Exactly solvable pieces for the spin-1/2 Heisenberg model on the square-hexagon-dodecagon lattice, J = (1, 1, 1/4)

Spins 1/2 sit on the infinite square-hexagon-dodecagon lattice (4.6.12). Its 2D cell has twelve sites (A1 to A12), and A10(−1,1) is A10 shifted by (−1,1) cells. Each cell's 18 bonds form three symmetry classes:
class 1, J₁ = 1: A1–A4, A2–A3, A5–A6, A7–A9, A8–A11, A10–A12 (making dimers)
class 2, J₂ = 1: A1–A2, A3–A4, A5–A11, A6–A8, A7–A10, A9–A12 (making dimers)
class 3, J₃ = 1/4: A1–A5, A2–A10(−1,1), A3–A8(0,1), A4–A9, A6–A7, A11–A12(−1,0) (making dimers)
H = Σ J Sᵢ·Sⱼ counts each bond once, with ħ = 1. Bound the ground-state energy per site, e.

Decimal bounds are rounded outwards (lower ones down, upper ones up). Gaps and percentages come from the printed numbers.

Let cₖ be the mean of ⟨S·S⟩ over class k. The classes have 1/2, 1/2 and 1/2 bonds per site, so e = (1/2)c₁ + (1/2)c₂ + (1/8)c₃. An operator inequality on a small piece, averaged over its symmetry copies, constrains c₁, c₂ and c₃ in any state. Minimizing e under such constraints gives a lower bound. A piece's sites are numbered as listed, and a sum of spins shares its letter with its quantum number.

Single bonds allow −3/4 ≤ c₁, c₂, c₃ ≤ 1/4, so e ≥ −27/32, with the optimum c = (−3/4, −3/4, −3/4).

Stars.
(a) On the two-arm star {A1, A2, A4}, K = S₂+S₃ and T = S₁+K give S₁·K = (1/2)T(T+1) − (1/2)K(K+1) − 3/8, with minimum −1 at (K, T) = (1, 1/2) (next 0 at (0, 1/2), then 1/2 at (1, 3/2)). Its bonds 1–3 (class 1) and 1–2 (class 2) give c₁ + c₂ ≥ −1, which the last optimum's −3/2 violates.
(b) On the three-arm star {A1, A2, A4, A5}, K = S₂+S₃+S₄ and T = S₁+K give S₁·K = (1/2)T(T+1) − (1/2)K(K+1) − 3/8, with minimum −5/4 at (K, T) = (3/2, 1) (next −3/4 at (1/2, 0), then 1/4 at (1/2, 1)). Its bonds 1–3 (class 1), 1–2 (class 2) and 1–4 (class 3) give c₁ + c₂ + c₃ ≥ −5/4, which the last optimum's −9/4 violates.
By (a) and (b), e = (3/8)(c₁ + c₂) + (1/8)(c₁ + c₂ + c₃) ≥ −3/8 − 5/32 = −17/32, now at c = (−3/4, −1/4, −1/4).

Complete multipartite pieces.
(c) On the square {A1, A3, A2, A4} (opposite corners first), K = S₁+S₂, L = S₃+S₄ and T = K+L give K·L = (1/2)T(T+1) − (1/2)L(L+1) − (1/2)K(K+1), with minimum −2 at (K, L, T) = (1, 1, 0) (next −1 at (1, 1, 1)). Its bonds 1–4, 2–3 (class 1) and 1–3, 2–4 (class 2) give 2c₁ + 2c₂ ≥ −2, which the last optimum's −2 just meets.
They gain nothing, as c = (−3/4, −1/4, −1/4) still satisfies the one inequality kept for these pieces.

Trial states give upper bounds.
Put A2, A4, A5, A7, A8 and A12 down and A1, A3, A6, A9, A10 and A11 up in every cell. Then 6 of 6, 6 of 6 and 6 of 6 bonds are antiparallel, so c = (−1/4, −1/4, −1/4) and e ≤ −9/32 = −0.28125.
Or isolate the squares {A1, A3, A2, A4}, {A5, A8, A6, A11} and {A7, A12, A9, A10}, repeated in every cell. Rotation-averaged ground states make all other bonds vanish. On {A1, A3, A2, A4}, the levels are those of (c). So e ≤ (−3 × 2)/12 = −1/2 = −0.5.

Each row keeps the pieces above it, except in the last column. Gaps run from the exact fractions above to the −1/2 of the product of pieces, relative to its magnitude.
pieces added | inequalities kept for these pieces (the strongest for each left side) | e ≥ | gap | e ≥ from these and single bonds
single bonds | 6 | −0.8438 | 69% | −0.8438
stars | 4 | −0.5313 | 6.3% | −0.5313
complete multipartite pieces | 1 | −0.5313 | 6.3% | −0.5938
The last column also rests on:
  for complete multipartite pieces, e = (1/8)c₃ + (1/4)(2c₁ + 2c₂) ≥ −3/32 − 1/2 = −19/32
Of the inequalities kept in all rows together, two aren't printed above, as no bound in the table needs them.

So −0.5313 ≤ e ≤ −0.5000. With e ≤ −1/2, the inequalities above force c₁ ≤ −0.166; c₂ ≤ −0.166; −0.334 ≤ c₃ ≤ 0.000.

Varying J₃ alone needs no new inequality. The bound is then a broken line:
J₃ | optimal c | e ≥
0 to 1 | (−3/4, −1/4, −1/4) | −1/2 − (1/8)J₃
1 to 2 | (−1/4, −1/4, −3/4) | −1/4 − (3/8)J₃